Second-order perturbation theory made rigorous: a lower bound on the ³P° energy of Y³⁵⁺

In Y³⁵⁺, N = 4 electrons move around a fixed nucleus of charge Z = 39. In atomic units their nonrelativistic Hamiltonian is H = Σ h_i + Σ 1/r_ij, with h = −½∇² − Z/r and the second sum over the 6 pairs. We bound E, the lowest energy with total spin S = 1, orbital angular momentum L = 1 and odd parity, in the continuum and not just in a basis set. H conserves those and the z components of S and L, so we fix them all. States and levels of H always mean those of this sector. Working is shown rounded, but the final bounds have been verified in interval arithmetic from the exact integrals. Bounds on E are rounded outwards, and the windows between them come from the printed numbers. Some other working uses unrounded values, so its last digits may not match, and a number printed as zero may only be small.

Shells and pairs
The levels of h are −Z²/2n², which is −760.5 for the K shell (1s) and −190.125 for the L shell (2s and 2p). Call everything orthogonal to them external, or X. There h ≥ −Z²/18 = −84.5. The lowest occupation of the shells is K²L², with a one-electron energy of −(5/4)Z² = −1901.25. Its only ³P° term comes from the configuration 1s² 2s 2p. Call it Φ. Here are the hydrogenic pair states ψ, with the mean number of pairs that Φ has in each. The last column is the squared norm of the part of ψ/r₁₂ in which both electrons are external.
pair | number | ⟨r₁₂⟩ | ⟨1/r₁₂⟩ | both external
1s² ¹S | 1 | 0.05609 | 24.38 | 291
1s2s ¹S | 1/2 | 0.1582 | 9.041 | 55.3
1s2s ³S | 3/2 | 0.1606 | 7.329 | 1.50
1s2p ¹P° | 1/2 | 0.1310 | 10.13 | 28.7
1s2p ³P° | 3/2 | 0.1380 | 8.803 | 6.66
2s2p ³P° | 1 | 0.2284 | 5.180 | 2.42

The upper bound
Summed over the pairs, the repulsion is 24.38 + (1/2)·9.041 + (3/2)·7.329 + (1/2)·10.13 + (3/2)·8.803 + 5.180 = 63.3, so the hydrogenic state has the energy −1837.9. With Z − q in place of Z in its orbitals, it has −(5/4)(Z² − q²) + 1.624(Z − q). That is least at q = 0.650, and gives E ≤ −1838.4. Hydrogenic orbitals with the separate charges 38.7 for 1s, 37.8 for 2s and 37.1 for 2p, made orthogonal in order of n, give E ≤ −1838.7.

Floors under the other states
Bazley's inequality says that 1/r₁₂ ≥ Π(Π r₁₂ Π)⁻¹Π for any projector Π on pair states. For each pair we may choose Π according to where the other electrons are, since that commutes with everything that acts on the pair. Take Π to project on the KK, KL or LL pair states, whichever makes the number of K electrons 2. The resulting Hamiltonian conserves the occupation of the shells. With two K electrons, each pair within the K and L shells keeps a repulsion of 1/⟨r₁₂⟩. All other pairs keep nothing.

In K²LX, the K and L electrons must have spin 1/2. Of such terms, 1s² 2s ²S keeps the least repulsion, 17.83 + (1/2)·6.320 + (3/2)·6.228 = 30.3. In the same way, each other occupation that occurs in the sector has a floor under its energy.
occupation | one-electron energy ≥ | lowest term | repulsion kept | floor
K²LX | −1795.6 | 1s² 2s ²S | 30.3 | −1765.3
K²X² | −1690.0 | 1s² ¹S | 17.8 | −1672.2
KL³ | −1330.9 | – | 0 | −1330.9
KL²X | −1225.2 | – | 0 | −1225.2
KLX² | −1119.6 | – | 0 | −1119.6
L⁴ | −760.5 | – | 0 | −760.5
L³X | −654.9 | – | 0 | −654.9
L²X² | −549.2 | – | 0 | −549.2
Of the remaining occupations that symmetry doesn't rule out, KX³ has the lowest floor, −1014.0.
Φ itself keeps a repulsion of 49.4, for an energy of −1851.9. So far, then, E ≥ −1851.9.

Treating Φ exactly
We needn't give up any repulsion in Φ. Let μ = ⟨Φ|H|Φ⟩ = −1837.9, and let R = (H − μ)Φ be the residual. Divide the states orthogonal to Φ into parts, such that H is at least the operator that equals μ + g_c on part c, and let w_c be the squared norm of R in that part. For a state aΦ + Σ χ_c, completing the square in each χ_c gives
⟨H − μ + x⟩ ≥ x|a|² + Σ [2 Re(a⟨χ_c|R⟩) + (x + g_c)|χ_c|²] ≥ [x − Σ w_c/(x + g_c)]|a|².
So E ≥ μ − x whenever every x + g_c is positive and x ≥ Σ w_c/(x + g_c). This is the Feshbach–Schur, or Löwdin, bound. Each gap g_c is a floor less μ.

Since Φ is an eigenstate of Σ h_i, R is just the part of (Σ 1/r_ij)Φ that is orthogonal to Φ. Its weight in KLX² is (1/2)·55.3 + (3/2)·1.50 + (1/2)·28.7 + (3/2)·6.66 = 54.3. Its weight in K²LX can be estimated from the spherical mean Y(r) of the potential that an outer electron feels from the others. The external part of Y times its orbital has a squared norm of ⟨Y²⟩ less the part within K and L, which is 681.8 − 568.3 = 114 for 2s and 740.2 − 638.1 = 102 for 2p. That adds up to 216 over the outer electrons, and with exchange and the other moves it is 162. Its whole squared norm is the variance σ² = 648, and the lowest gap is g = 72.6. Temple's inequality would give x = σ²/g = 8.92. Our inequality with a single part needs x(x + 72.6) = 648, or x = 8.03. But not all of R lies at the lowest floor. With one part for each occupation, x = 2.7:
part | weight w | gap g | w/(x + g)
K²LX | 162 | 72.6 | 2.2
K²X² | 2.42 | 165.7 | 0.0
KL³ | 17.8 | 507.0 | 0.0
KL²X | 105 | 612.7 | 0.2
KLX² | 54.3 | 718.3 | 0.1
L⁴ | 0.886 | 1077 | 0.0
L³X | 13.4 | 1183 | 0.0
L²X² | 291 | 1289 | 0.2

Step 1
We can divide a part further by the hydrogenic shell n of its external electrons, counting the continuum as n = ∞. Beyond shell n, each has h ≥ −Z²/2(n + 1)². At each step we try separating the next shell wherever we can, as far as n = 4 for one external electron and n = 3 for two.

Fixing the angular momentum l of a lone external electron fixes the parity of the others and limits their L, which can rule out their lowest term. In each part of K²LX that isn't yet divided by l, we try separating the l with the most weight among those that would raise the floor.

The Hamiltonian H′ behind the floors discards D = H − H′ ≥ 0, whose mean in Φ is Δ = 63.3 − 49.4 = 13.9. With P = |Φ⟩⟨Φ|, our bound amounts to dropping (1 − P)D(1 − P). If we drop (1 − τP)D(1 − τP) instead, R is multiplied by τ, and Φ loses (1 − τ)²Δ. Writing s = Σ w_c/(x + g_c), the condition becomes x ≥ (1 − τ)²Δ + τ²s, which at the best τ is x ≥ sΔ/(s + Δ).

Of the seven divisions that we try, we list the best two.
try | x falls by
separate n = 3 in K²LX | 0.5
separate l = 0 in K²LX | 0.0
use the discarded repulsion | 0.4
So we separate n = 3 in K²LX. Then x = 2.2, with:
part | weight w | gap g | w/(x + g)
K²LX with n = 3 for X | 43.1 | 72.6 | 0.6
K²LX with n ≥ 4 for X | 119 | 109.6 | 1.1

Step 2
The floors don't need any repulsion in Φ. So where Π would put a pair's electron back in the L shell to make K²L², we can instead project on pairs with that electron in shell n = 3. The largest eigenvalue of r₁₂ is under 13.62/Z with a K partner and 16.81/Z with an L partner, so that shell's floor in K²LX rises by 39(2/13.62 + 1/16.81) = 8.0. But Φ then keeps only its KK repulsion, so Δ grows to 45.5.

Of the eight divisions that we try, we list the best one.
try | x falls by
separate n = 4 in K²LX | 0.1
let the n = 3 electron of K²LX feel the repulsion | 0.1
use the discarded repulsion | 0.3
So we use the discarded repulsion. Then x = 1.9, with s = 2.2.

Step 3
Of the eight divisions that we try, we list the best three.
try | x falls by
separate n = 4 in K²LX | 0.1
separate l = 0 in K²LX with n ≥ 4 for X | 0.0
separate n = 3 in L²X² | 0.0
let the n = 3 electron of K²LX feel the repulsion | −0.1
We keep a try only if it lowers x by at least 0.2, before rounding. Here none does, so we stop.

The proof
Take x = 1.9. The lowest gap of any state is 72.6, so every x + g_c is positive, and Σ w_c/(x + g_c) = 43.091/74.515 + 119.10/111.48 + 2.4220/167.64 + 17.762/508.93 + 105.33/614.56 + 54.269/720.18 + 0.88645/1079.3 + 13.376/1184.9 + 291.40/1290.6 = 2.18. With Δ = 13.94, that makes sΔ/(s + Δ) = 1.89 ≤ x. So E ≥ μ − 1.9, with μ ≥ −1838.0.

Result
−1839.9 ≤ E ≤ −1838.7. The window of 1.2 is 1.9% of the hydrogenic state's repulsion, where Bazley's inequality alone left 13.2. For comparison, we try the hydrogenic states of four other terms, each at its best q. Only 1s² 2s² with 1s² 2p² ¹S comes out below our window. It has a repulsion of 1.559Z, so with q = 0.624 its energy is at most −1840.9. That proves that the lowest ³P° state lies at least 1.0 above the lowest ¹S state.